Conditions for an energy difference from 2-RDM bounds: two C–C σ bonds and one C–H σ bond of bicyclo[1.1.1]pentane with its C5–H13 bond stretched to 2.65 Å

Bicyclo[1.1.1]pentane (C₅H₈, SMILES C1C2CC1C2, with its heavy atoms numbered from the left), with its C5–H13 bond stretched from 1.09 to 2.65 Å. Bond lengths in Å: C4–C5, C2–C5 1.54. We keep 6 electrons in 6 atom-centred combinations of RHF/6-31G orbitals, and freeze the other 32. They are 1 = sp(C2→C5), 2 = sp(C5→C2), 3 = sp(C4→C5), 4 = sp(C5→C4), 5 = p(C5→H13), 6 = s(H13).

H = Σ h_pq E_pq + ½ Σ (pq|rs)(E_pq E_rs − δ_qr E_ps), where E_pq = a_p†a_q + b_p†b_q, and a and b annihilate up and down electrons. Our bounds are for this finite model, defined by these rounded integrals, with h_pq = h_qp, (pq|rs) = (qp|rs) = (rs|pq) and all others zero. Repulsion integrals under 4 were replaced by their mean field. All energies are in millihartree.
h11 = −2029, h22 = −2565, h33 = −2029, h44 = −2565, h55 = −2337, h66 = −1422, h12 = −419, h13 = −41, h14 = −124, h15 = 17, h16 = 4, h23 = −124, h24 = −162, h25 = −35, h26 = 8, h34 = −419, h35 = 17, h36 = 4, h45 = −35, h46 = 8, h56 = 10
(11|11) = 778, (11|22) = 469, (11|33) = 295, (11|44) = 360, (11|55) = 338, (11|66) = 162, (22|22) = 780, (22|33) = 360, (22|44) = 620, (22|55) = 571, (22|66) = 203, (33|33) = 778, (33|44) = 469, (33|55) = 338, (33|66) = 162, (44|44) = 780, (44|55) = 571, (44|66) = 203, (55|55) = 599, (55|66) = 241, (66|66) = 581
(12|12) = 13, (24|24) = 59, (25|25) = 54, (34|34) = 13, (45|45) = 54, (56|56) = 6
(11|12) = 12, (11|14) = −10, (11|15) = −22, (11|16) = −6, (11|23) = 9, (11|24) = 35, (11|25) = −6, (11|45) = −16, (11|56) = −12, (22|12) = 19, (22|14) = 8, (22|23) = 16, (22|24) = 36, (22|34) = −5, (22|35) = 9, (22|45) = −21, (22|56) = −27, (33|14) = 9, (33|23) = −10, (33|24) = 35, (33|25) = −16, (33|34) = 12, (33|35) = −22, (33|36) = −6, (33|45) = −6, (33|56) = −12, (44|12) = −5, (44|14) = 16, (44|15) = 9, (44|23) = 8, (44|24) = 36, (44|25) = −21, (44|34) = 19, (44|56) = −27, (55|14) = 11, (55|15) = 11, (55|23) = 11, (55|24) = 7, (55|25) = 16, (55|35) = 11, (55|45) = 16, (55|56) = −19, (66|15) = 5, (66|24) = −4, (66|25) = 11, (66|35) = 5, (66|45) = 11, (66|56) = −10
(12|24) = 6, (15|24) = −4, (15|45) = 4, (24|25) = −5, (24|34) = 6, (24|35) = −4, (24|45) = −5, (25|26) = −5, (25|35) = 4, (25|45) = 16, (45|46) = −5

Let Δ be the energy of the lowest doublet with 7 electrons less that of the lowest singlet with 6, which is the energy of attaching an electron within these orbitals. The difference of two lower bounds only estimates Δ. A rigorous window takes each lower bound against the other state's upper bound, so its width is the sum of the two gaps. Which conditions narrow it? The variational 2-RDM (two-electron reduced density matrix) lower bound, or bootstrap, is a semidefinite program. Its unknowns are the one- and two-body moments (expectation values), and it minimizes ⟨H⟩ under conditions that the true state meets. The moments that it finds, the minimizer, need not be those of any state. They can be taken real, and averaged over spin rotations. For an open shell, averaging over rotations makes the program smaller but the bound weaker. We start with the sum rules ⟨N⟩ = 6, ⟨E_pq N⟩ = 6⟨E_pq⟩ and ⟨S²⟩ = 0 for the singlet, or ⟨N⟩ = 7, ⟨E_pq N⟩ = 7⟨E_pq⟩ and ⟨S²⟩ = ¾ for the doublet, and with ⟨O†O⟩ ≥ 0 for every O that removes two electrons (the P condition), adds two (Q) or moves one (G). At each step we try further conditions, going on to larger ones, up to a limit, if none gains much. We shortlist them by their results, and from that list keep for both states the cheapest that narrows the window at least two thirds as much as the best. Where a cost differs between the states we give the larger.

For orbital 1, say, α1 = a1†a1, β1 = b1†b1, α1′ = 1 − α1, n1 = E11, m1 = 2 − n1, q1 = n1 − 1, S1 is its spin, and z1 and s1 project on zero and single occupation. Numbers are computed in floating point unless they are called proved. Proved bounds are rounded outwards. Unproved energies and gains can be off by 1 in their last digit, as we round them so that they add up. Working uses the printed numbers, an expectation value given without working uses the unrounded moments, and a 0 may be a small number rounded.

The upper bounds come from trial states. Their main configurations are given as the number of electrons in each orbital, with their weights rounded down.
With 6 electrons, the lowest singlet eigenvector is at −9072.429, with 111111 29.2%, 021111 10.1%, 110211 10.1%, 112011 9.7%, 201111 9.7%, 022011 4.0%.
With 7 electrons, the lowest doublet eigenvector is at −8944.909, with 111112 25.7%, 112012 9.5%, 201112 9.5%, 111121 8.2%, 021112 7.9%, 110212 7.9%.
They put Δ at 127.520.

Step 1. P, Q and G leave gaps of 5.586 and 5.227. So the difference of the two lower bounds has an error of +0.359, and the window on Δ has width 10.813.

We look at the singlet. We show a few of the moments, rounded, in units of 10⁻⁴. We mostly pick ones that differ a lot from the trial state's, or that a test below depends on.
moment | meaning | trial state | minimizer
S1·S5 | spin correlation of sp(C2→C5) and p(C5→H13) | −240 | −340
S1·S6 | spin correlation of sp(C2→C5) and s(H13) | 193 | 305
S3·S4 | spin correlation of sp(C4→C5) and sp(C5→C4) | −4386 | −4466
S3·S6 | spin correlation of sp(C4→C5) and s(H13) | 193 | 305
S4·S5 | spin correlation of sp(C5→C4) and p(C5→H13) | 221 | 335
S5·S6 | spin correlation of p(C5→H13) and s(H13) | −6183 | −6221
E41 | an electron from sp(C2→C5) to sp(C5→C4) | 18 | 29
Against the trial state, the minimizer changes the terms of H that move no electrons by −9.54. Among the others, it saves most on moving an electron from sp(C2→C5) to sp(C5→C4) (−0.29), then an electron from sp(C5→C2) to sp(C4→C5) (−0.29), then a pair from sp(C5→C2) to sp(C5→C4) (−0.28).

To find the numbered tests, we scan thousands of simple inequalities at the minimizer, and pick a few that it breaks, favouring short ones with a large estimated gain.

Erdahl's T2 condition is ⟨O†O + OO†⟩ ≥ 0 for any sum O of products of a creator followed by two annihilators. The three-body terms cancel.
(1) This tests the spins and occupations of sp(C2→C5), p(C5→H13) and s(H13) with the T2 operators u = b5†a5a6, v = b1†a1a6 and w = b3†a3a6, writing (u,v) for ⟨u†v + vu†⟩.
(u,u) = ⟨α5β5′α6 + α5′β5α6′⟩ = ⟨β5 − α5β5 + α5α6 − β5α6⟩ = 4539 − 386 + 9 − 4156 = 6
(v,v) = ⟨α1β1′α6 + α1′β1α6′⟩ = ⟨β1 − α1β1 + α1α6 − β1α6⟩ = 4906 − 1899 + 2709 − 2506 = 3210
(w,w) = ⟨α3β3′α6 + α3′β3α6′⟩ = ⟨β3 − α3β3 + α3α6 − β3α6⟩ = 4906 − 1899 + 2709 − 2506 = 3210
(u,v) = ⟨−a1†b5†b1a5⟩ = −226
(u,w) = ⟨−a3†b5†b3a5⟩ = −226
(v,w) = ⟨−a1†b3†b1a3⟩ = 98
For O = 16u + v + w, (O,O) = 256(6) + 3210 + 3210 + 32(−226) + 32(−226) + 2(98) = −6312, which is impossible. The trial state gives 2662. Mixing in 6312/8974 ≈ 70% of the trial state would repair it, so alone it can close at most that much of the gap.

T1 is like T2, but for products of three annihilators.
(2) This tests the spins and occupations of sp(C4→C5), sp(C5→C4) and p(C5→H13) with the T1 operators u = a3a4b5, v = b3a4a5 and w = a4a6b6.
(u,u) = ⟨α3α4β5 + α3′α4′β5′⟩ = ⟨1 − α3 − α4 − β5 + α3α4 + α3β5 + α4β5⟩ = 10000 − 4906 − 5124 − 4539 + 36 + 2378 + 2159 = 4
(v,v) = ⟨β3α4α5 + β3′α4′α5′⟩ = ⟨1 − β3 − α4 − α5 + β3α4 + β3α5 + α4α5⟩ = 10000 − 4906 − 5124 − 4539 + 3014 + 2378 + 2382 = 3205
(w,w) = ⟨α4α6β6 + α4′α6′β6′⟩ = ⟨1 − α4 − α6 − β6 + α4α6 + α4β6 + α6β6⟩ = 10000 − 5124 − 5403 − 5403 + 2689 + 2929 + 1182 = 870
(u,v) = ⟨−a3†b5†b3a5⟩ = −226
(u,w) = ⟨−a6†b6†b5a3⟩ = 48
(v,w) = ⟨a6†b6†b3a5⟩ = −48
For O = 15u + v − w, (O,O) = 225(4) + 3205 + 870 + 30(−226) − 30(48) − 2(−48) = −3149, which is impossible. The trial state gives 1714.

We look at the doublet.
moment | meaning | trial state | minimizer
S2·S5 | spin correlation of sp(C5→C2) and p(C5→H13) | 215 | 367
S3·S4 | spin correlation of sp(C4→C5) and sp(C5→C4) | −4344 | −4417
S4·S5 | spin correlation of sp(C5→C4) and p(C5→H13) | 215 | 367
E41 | an electron from sp(C2→C5) to sp(C5→C4) | −7 | 6
E42 | an electron from sp(C5→C2) to sp(C5→C4) | 147 | 146
Against the trial state, the minimizer changes the terms of H that move no electrons by −8.69. Among the others, it saves most on moving an electron from sp(C5→C2) to sp(C5→C4) (−0.38), then an electron from sp(C2→C5) to sp(C5→C4) (−0.32), then an electron from sp(C5→C2) to sp(C4→C5) (−0.32).

(3) This tests the amplitude for moving an electron from sp(C5→C4) to p(C5→H13) with the T1 operators u = a3a4b5, v = a3b4a5 and w = a3a5b5.
(u,u) = ⟨α3α4β5 + α3′α4′β5′⟩ = ⟨1 − α3 − α4 − β5 + α3α4 + α3β5 + α4β5⟩ = 23
(v,v) = ⟨α3β4α5 + α3′β4′α5′⟩ = ⟨1 − α3 − β4 − α5 + α3β4 + α3α5 + β4α5⟩ = 2706
(w,w) = ⟨α3α5β5 + α3′α5′β5′⟩ = ⟨1 − α3 − α5 − β5 + α3α5 + α3β5 + α5β5⟩ = 1484
(u,v) = ⟨−a4†b5†b4a5⟩ = 245
(u,w) = ⟨−a5†a4 + a5†a4α3 + a5†a4β5⟩ = 177
(v,w) = ⟨b5†b4 − b5†b4α3 − b5†b4α5⟩ = 67
For O = 10u − v − w, (O,O) = 100(23) + 2706 + 1484 − 20(245) − 20(177) + 2(67) = −1816, which is impossible. The trial state gives 1686.

Braces limit O to some orbitals. Three sets in braces give the orbitals for each of O's three factors. Doublet or quartet limits O to that spin. We can ask that a few orbitals have a positive reduced density matrix, with only the electron numbers and spins that the other orbitals can complete. Its higher moments are new unknowns, shared with any other condition on those orbitals.
A condition's cost is its number of Lagrange multipliers: one for an equation or inequality, and r(r + 1)/2 for each spin block with r rows, which makes 2034 for P, Q and G. Its gain is the rise in the bound when we add it and solve again.
To search for good orbitals for a type of condition, we estimate the gains of many choices for one state, solve with up to three of the most promising, and list the best for that state. Other candidates may just take the orbitals of a numbered test. In all we solve with 17 conditions, and list 10.
condition | cost | singlet's gain | doublet's gain | error | width
(1) alone | 1 | 0.424 | 0.000 | −0.065 | 10.389
(2) with any coefficients | 6 | 0.199 | 0.000 | +0.160 | 10.614
T1 on {3,4,5} | 37 | 0.274 | 0.267 | +0.352 | 10.272
T1 on {5}{1,3}{2,4,6} | 99 | 1.251 | 0.341 | −0.551 | 9.221
density matrix of {3,4,5} | 105 | 0.586 | 0.949 | +0.722 | 9.278
(3) for every choice of orbitals | 120 | 0.000 | 0.446 | +0.805 | 10.367
quartet T1 | 210 | 0.201 | 0.243 | +0.401 | 10.369
T2 on {1,3,5}†{6}{1,3,5} | 216 | 0.616 | 0.000 | −0.257 | 10.197
T1 on {3,4,5,6} | 220 | 0.948 | 0.704 | +0.115 | 9.161
T1 on {1,2,5,6} | 220 | 0.948 | 0.704 | +0.115 | 9.161
We keep T1 on {5}{1,3}{2,4,6}, and the gaps become 4.335 and 4.886. The window is narrower, but the two errors cancel less well than before.

Step 2. The doublet has the larger gap.
moment | meaning | trial state | minimizer
q5m6 | excess electrons in p(C5→H13) times holes in s(H13) | 2474 | 2552
S1·S2 | spin correlation of sp(C2→C5) and sp(C5→C2) | −4344 | −4403
S2·S5 | spin correlation of sp(C5→C2) and p(C5→H13) | 215 | 333
S4·S5 | spin correlation of sp(C5→C4) and p(C5→H13) | 215 | 333
E56 | an electron from s(H13) to p(C5→H13) | 4355 | 4385

The negative eigenvalues of the whole T1 matrix, over spin orbitals, add up to −663 in those units, with most weight on products of the orbitals 125 (10%), 345 (10%), 123 (6%) and 134 (6%). Those of T2 add up to −3133, led by 1†12 (3%), 3†34 (3%), 5†12 (3%) and 5†34 (3%).

(4) X = m6 − q5, or 3 less the electrons in p(C5→H13) and s(H13), takes integer values, so X² ≥ X.
⟨X⟩ = ⟨m6 − q5⟩ = 2654 − 2372 = 282
⟨X²⟩ = ⟨1 + m6 − s5 + 2 z6 − 2 q5m6⟩ = 10000 + 2654 − 7294 + 2(1) − 2(2552) = 258
⟨½X(X − 1)⟩ = ½(258) − ½(282) = −12, which is impossible. The trial state gives 3.7.

(5) This tests the amplitude for moving an electron from sp(C5→C2) to p(C5→H13) with the T1 operators u = a1a2b5, v = a1a5b5 and w = a1b2a5.
(u,u) = ⟨α1α2β5 + α1′α2′β5′⟩ = ⟨1 − α1 − α2 − β5 + α1α2 + α1β5 + α2β5⟩ = 34
(v,v) = ⟨α1α5β5 + α1′α5′β5′⟩ = ⟨1 − α1 − α5 − β5 + α1α5 + α1β5 + α5β5⟩ = 1517
(w,w) = ⟨α1β2α5 + α1′β2′α5′⟩ = ⟨1 − α1 − β2 − α5 + α1β2 + α1α5 + β2α5⟩ = 2718
(u,v) = ⟨−a5†a2 + a5†a2α1 + a5†a2β5⟩ = 194
(u,w) = ⟨−a2†b5†b2a5⟩ = 222
(v,w) = ⟨b5†b2 − b5†b2α1 − b5†b2α5⟩ = 64
For O = 16u − 2v − w, (O,O) = 256(34) + 4(1517) + 2718 − 64(194) − 32(222) + 4(64) = −1774, which is impossible. The trial state gives 2546.

We solve with 14 conditions, and list 9.
condition | cost | singlet's gain | doublet's gain | error | width
T1 on {1}{5}{2,5} | 7 | 0.000 | 0.158 | −0.393 | 9.063
density matrix of {5,6} | 15 | 0.000 | 0.123 | −0.428 | 9.098
(4) for every choice of orbitals | 15 | 0.000 | 0.123 | −0.428 | 9.098
T1 on {1,2,5} | 37 | 0.036 | 0.222 | −0.365 | 8.963
density matrix of {1,2,5} | 105 | 0.178 | 0.818 | +0.089 | 8.225
quartet T1 | 210 | 0.181 | 0.198 | −0.534 | 8.842
T1 on {2,4,5,6} | 220 | 0.430 | 0.000 | −0.981 | 8.791
T1 on {1,2,5,6} | 220 | 0.306 | 0.597 | −0.260 | 8.318
density matrices of {1,2,5}, {3,4,5} and {3,4,6} | 315 | 0.460 | 1.591 | +0.580 | 7.170
We keep the density matrices of {1,2,5}, {3,4,5} and {3,4,6}, and the gaps become 3.875 and 3.295.

Step 3. The singlet has the larger gap.
moment | meaning | trial state | minimizer
S1·S2 | spin correlation of sp(C2→C5) and sp(C5→C2) | −4386 | −4439
S1·S3 | spin correlation of sp(C2→C5) and sp(C4→C5) | 131 | 152
S2·S4 | spin correlation of sp(C5→C2) and sp(C5→C4) | 135 | 161
E32 | an electron from sp(C5→C2) to sp(C4→C5) | 18 | 51
E41 | an electron from sp(C2→C5) to sp(C5→C4) | 18 | 48

T2′ extends T2 by letting each of its two squares add its own single annihilators, on any of the same orbitals, to O.
We solve with 20 conditions, and list 8.
condition | cost | singlet's gain | doublet's gain | error | width
density matrix of {1,2,3} | 105 | 0.046 | 0.047 | +0.581 | 7.077
quartet T1 | 210 | 0.218 | 0.318 | +0.680 | 6.634
T1 on {2,4,5,6} | 220 | 0.233 | 0.000 | +0.347 | 6.937
T1 on {1,2,4}{1,2,4}{1,2,3,5} | 379 | 0.702 | 0.309 | +0.187 | 6.159
density matrices of {1,2,3}, {1,2,4}, {1,2,6} and {1,3,4} | 420 | 0.181 | 0.127 | +0.526 | 6.862
T2′ on {1,2,6} | 606 | 0.005 | 0.000 | +0.575 | 7.165
T1 on {1,2,3,4,5} | 875 | 1.403 | 0.855 | +0.032 | 4.912
quartet T2 on {2,4,5}†{1,3,4,5,6}{2,3,4,5,6} | 1035 | 1.124 | 0.585 | +0.041 | 5.461
We keep T1 on {1,2,3,4,5}, and the gaps become 2.472 and 2.440.

Step 4. The singlet has the larger gap.
moment | meaning | trial state | minimizer
S1·S5 | spin correlation of sp(C2→C5) and p(C5→H13) | −240 | −275
S1·S6 | spin correlation of sp(C2→C5) and s(H13) | 193 | 229
S2·S5 | spin correlation of sp(C5→C2) and p(C5→H13) | 221 | 252
E41 | an electron from sp(C2→C5) to sp(C5→C4) | 18 | 37
E65 | an electron from p(C5→H13) to s(H13) | 6938 | 6962

We solve with 19 conditions, and list 9.
condition | cost | singlet's gain | doublet's gain | error | width
density matrix of {1,2,6} | 105 | 0.058 | 0.079 | +0.053 | 4.775
quartet T1 | 210 | 0.135 | 0.216 | +0.113 | 4.561
density matrices of {1,2,3}, {1,2,4}, {1,2,6} and {1,3,4} | 420 | 0.085 | 0.118 | +0.065 | 4.709
density matrix of {1,3,5,6} | 860 | 0.819 | 0.141 | −0.646 | 3.952
T1 on {1,2,4,5,6} | 875 | 0.372 | 0.226 | −0.114 | 4.314
doublet T2 on {5,6}†{1,3,5}{1,2,3,4,5} | 903 | 0.146 | 0.230 | +0.116 | 4.536
T1 on {1,4,6}{2,3,6}{1,4,5,6} | 981 | 0.508 | 0.233 | −0.243 | 4.171
density matrices of {1,2,4,5} and {1,3,5,6} | 1720 | 1.165 | 0.592 | −0.541 | 3.155
T2′ on {2,5,6}†{1,3,5}{2,4,5} | 2316 | 0.234 | 0.254 | +0.052 | 4.424
We keep the density matrices of {1,2,4,5} and {1,3,5,6}, and the gaps become 1.307 and 1.848. The window is narrower, but the two errors cancel less well than before.

Step 5. The doublet has the larger gap.
moment | meaning | trial state | minimizer
S2·S6 | spin correlation of sp(C5→C2) and s(H13) | 29 | 64
S3·S6 | spin correlation of sp(C4→C5) and s(H13) | −20 | −47
S4·S6 | spin correlation of sp(C5→C4) and s(H13) | 29 | 61
E32 | an electron from sp(C5→C2) to sp(C4→C5) | −7 | 18
E56 | an electron from s(H13) to p(C5→H13) | 4355 | 4383

We solve with 9 conditions, and list 5.
condition | cost | singlet's gain | doublet's gain | error | width
quartet T1 | 210 | 0.054 | 0.207 | −0.388 | 2.894
T1 on {1,2,5,6} | 220 | 0.007 | 0.109 | −0.439 | 3.039
density matrix of {1,3,4,5} | 860 | 0.376 | 0.594 | −0.323 | 2.185
doublet T2 on {1,2,3,4,5,6}†{2,3}{1,3,4} | 2211 | 0.000 | 0.027 | −0.514 | 3.128
all of T1 | 2695 | 0.663 | 0.890 | −0.314 | 1.602
We keep all of T1, and the gaps become 0.644 and 0.958.

In one more step we find no promising test that differs much from the earlier ones. We solve with 7 conditions, but the one that we would keep narrows the window by only 8%. We stop without it.

For comparison, P, Q and G would leave 1.078 and 1.447 with all of T1 at a cost of 2695, or 0.109 and 0.096 with all of T2′ at a cost of 30201.

For the member of the multiplet with Sz = S, which S₊ annihilates, instead of the average over rotations, P, Q and G alone would cost 5772 and leave an energy gap of 2.100 for the doublet.

For the conditions that we kept, the Lagrange multipliers write H as a constant plus terms with nonnegative expectation values (a sum-of-squares certificate, too long to print). Rounding them and the trial states, checking in exact arithmetic and rounding the result outwards proves −9073.073 ≤ E(singlet) ≤ −9072.428 and −8945.867 ≤ E(doublet) ≤ −8944.909.
So 126.561 ≤ Δ ≤ 128.164.